An off-centre donor in a parabolic dot

The confinement has ω_x = 0.1, ω_y = 0.1 and ω_z = 0.1. In effective atomic units and without spin, H = ½p² + 0.005x² + 0.005y² + 0.005(z − 2)² − 1/r. Enclose E, the lowest level with L_z = m = 2, in the 3D continuum.

Bounds, including intermediate ones, are rounded outwards (lower ones down, upper ones up). Gaps and percentages come from the printed numbers.

Expanded, H = H₀ − 1/r with H₀ = ½p² + 0.005ρ² + 0.005z² − 0.02z + 0.02, where ρ² = x² + y². Its transverse frequency is 0.1. Its spectrum in the sector starts at E₀ = 3·0.1 + 0.5·0.1 = 0.35.

Dropping the harmonic terms leaves the Coulomb level n = 3, so E ≥ −1/18. The tangent 0.005ρ² ≥ 0.1519 − 1.155/ρ² turns |m| = 2 into 1.3 and n into 2.3, so dropping the well in z, E ≥ 0.0573. Giving 0.235p² to the attraction puts its level n = 3 at −(1/18)/0.47. Then H₀ − 0.235p² starts at 0.35·√0.53 ≥ 0.2548. Together, E ≥ 0.1365. From above, the trial function r² e^(−λr) with nℓ = 3d has ⟨H⟩ = 0.5λ² − (1/3)λ + 0.02 + 0.07/λ², and λ = 0.72 gives E ≤ 0.1743.

To prove E ≥ ε, show that H − ε has no negative eigenvalue. For a share t of the kinetic energy, write H − ε = [t(p² + λ²)/2 − 1/r] + W. The bracket is diagonal in the Sturmians, which are Coulomb functions with the common exponent λ and ⟨1/r⟩ = 1. Its entries are tλn − 1, with n = radial nodes + ℓ + 1, so only the first few are negative. If W ≥ 0, then W ≥ WP(PWP)⁻¹PW for any projector P (Aronszajn), and with P on a few Sturmians that leaves a finite matrix. For one function φ, with w = ⟨s, Wφ⟩ on each Sturmian s, the determinant changes sign, so that one negative eigenvalue is lifted, if ⟨φ, Wφ⟩ + Σw²/(tλn − 1) < 0. Sturmians left out of a table have w = 0.

Take t = 0.389, λ = 0.8 and ε = 0.1486. Then H₀ − 0.1945p² starts at 0.35·√0.611 ≥ 0.27358. That is at least ε + tλ²/2 = 0.27308, so W ≥ 0. For the single Sturmian φ with nℓ = 3d,
  Wφ = [1.4664/r − 0.4486 + 0.005ρ² + 0.005z² − 0.02z]φ.
The table has each operator's element between s and φ at λ = 1. By scaling, w is their sum with the weights −0.4486/0.8 = −0.56075, 0.005/0.8³ ≈ 0.0097656, 0.005/0.8³ ≈ 0.0097656 and −0.02/0.8² = −0.03125, plus 1.4664 for s = φ.
s (nℓ) | overlap | ρ² | z² | z | w | tλn − 1 | w²/(tλn − 1)
3d | 3 | 36 | 6 | 0 | 0.1943 | −0.0664 | −0.5686
4d | −√6/2 | −18√6 | −3√6 | 0 | 0.1844 | 0.2448 | 0.1389
4f | 0 | 0 | 0 | 2√6 | −0.1531 | 0.2448 | 0.09575
5d | 0 | 36√21/7 | 6√21/7 | 0 | 0.2685 | 0.556 | 0.1297
5f | 0 | 0 | 0 | −√3 | 0.05413 | 0.556 | 0.005270
5g | 0 | −30√7/7 | 30√7/7 | 0 | 0 | 0.556 | 0
6d | 0 | −9√14/7 | −3√14/14 | 0 | −0.05481 | 0.8672 | 0.003464
6g | 0 | 3√70/7 | −3√70/7 | 0 | 0 | 0.8672 | 0
The last column and ⟨φ, Wφ⟩ = 0.1943 add up to −0.0012 < 0. That lifts the bracket's only negative entry, so E ≥ 0.1486.

A mixture φ = Σ c·s does better, at t = 0.22, λ = 1.2 and ε = 0.15. Then H₀ − 0.11p² starts at 0.35·√0.78 ≥ 0.30911. That covers ε + tλ²/2 = 0.3084. With ⟨X⟩ for ⟨s, Xφ⟩ at λ = 1.2,
  w = ⟨s, Wφ⟩ = 0.936·n·c − 0.85⟨1⟩ + 0.005⟨ρ²⟩ + 0.005⟨z²⟩ − 0.02⟨z⟩.
s (nℓ) | c | ⟨1⟩ | ⟨ρ²⟩ | ⟨z²⟩ | ⟨z⟩ | w | tλn − 1 | w²/(tλn − 1)
3d | 15 | 47.706 | 608.57 | 101.43 | 8.0070 | 4.960 | −0.208 | −118.3
4d | −10 | −53.320 | −1208.2 | −201.36 | −14.226 | 1.119 | 0.056 | 22.36
4f | 2 | 7.8452 | 106.27 | 53.136 | 99.379 | −0.3710 | 0.056 | 2.458
5d | 3 | 28.090 | 1274.5 | 212.42 | 12.329 | −2.648 | 0.32 | 21.91
5f | −1 | −6.524 | −160.5 | −80.23 | −100.6 | 1.674 | 0.32 | 8.757
5g | 0 | 0 | −275.3 | 275.3 | 19.68 | −0.3936 | 0.32 | 0.48
6d | 0 | −6.124 | −781.9 | −130.3 | −5.410 | 0.7526 | 0.584 | 0.9699
6f | 0 | 1.768 | 120.7 | 60.33 | 47.56 | −1.549 | 0.584 | 4.109
6g | 0 | 0 | 255.0 | −255.0 | −14.13 | 0.2826 | 0.584 | 0.14
7d | 0 | 0 | 265.0 | 44.17 | 0.9644 | 1.527 | 0.848 | 2.750
7f | 0 | 0 | −46.68 | −23.34 | −9.149 | −0.1671 | 0.848 | 0.033
7g | 0 | 0 | −109.8 | 109.8 | 3.372 | −0.06744 | 0.848 | 0.0054
8d | 0 | 0 | −38.66 | −6.444 | 0 | −0.2255 | 1.112 | 0.046
8f | 0 | 0 | 7.434 | 3.717 | 0 | 0.05576 | 1.112 | 0.0028
Here Σ cw = 52.85 and the last column sums to −54.28. Their total is negative, so E ≥ 0.15.

Now P takes all Sturmians with n ≤ N. The upper bound is Rayleigh–Ritz's in the same shells, with its own λ, and both are checked in interval arithmetic.
N | functions | λ | t | lower | upper | gap/binding | seconds, given λ
3 | 1 | 0.8 | 0.389 | 0.1486 | 0.175 | 0.13 | 0.01
4 | 3 | 1 | 0.2897 | 0.15001 | 0.1575 | 0.038 | 0.02
5 | 6 | 1.2 | 0.2201 | 0.15048 | 0.1530 | 0.013 | 0.02
7 | 15 | 1.2 | 0.2197 | 0.150941 | 0.15111 | 8.5e-4 | 0.03
9 | 28 | 1.2 | 0.2197 | 0.1509743 | 0.1509853 | 5.5e-5 | 0.03
12 | 55 | 1.5 | 0.1522 | 0.15097705 | 0.150977537 | 2.4e-6 | 0.05
16 | 105 | 1.5 | 0.15 | 0.15097748073 | 0.15097748168 | 4.8e-9 | 0.04
The binding energy obeys 0.19902251832 ≤ E₀ − E ≤ 0.19902251927, and relative gaps use its lower end. The earlier lower bounds fall short of the best upper one by 104% (free atom), 47% (tangent), 7.3% (shared kinetic energy), 1.2% (one-function projection) and 0.49% (mixture). For a host like ZnO (mass 0.27, permittivity 8) the energy unit is 115 meV, so this level lies about 22.9 meV below E₀.

Keeping only the lowest angular momenta, at N = 9 and the same λ, with t searched afresh:
max ℓ | its weight in ψ at N = 16 (uncertified) | lower | upper
2 | 0.9206 | 0.1474 | 0.162
3 | 0.0760 | 0.150907 | 0.15177
4 | 0.0033 | 0.1509730 | 0.151019
5 | 9.5e-5 | 0.1509735 | 0.1509863
6 | 2.1e-6 | 0.1509743 | 0.1509853

The best Ritz function's moments (uncertified), with the first trial's in brackets, are ⟨1/r⟩ ≈ 0.221 (0.240), ⟨ρ²⟩ ≈ 22.4 (23.1), ⟨z²⟩ ≈ 5.12 (3.86) and ⟨z⟩ ≈ 1.12 (0).

Other levels, bounded the same way:
sector | level | lower | upper | level − E ≥ | ≤
m = 0 | 1 | −0.46643 | −0.46641 | −0.61741 | −0.61738
m = 1 | 1 | −0.02090 | −0.02088 | −0.17188 | −0.17185

Varying the offset, which leaves E₀ the same:
offset | binding at least | at most
0.2 | 0.20794 | 0.20796
1.2 | 0.20474 | 0.20476
2 | 0.19902 | 0.19903
2.6 | 0.19303 | 0.19305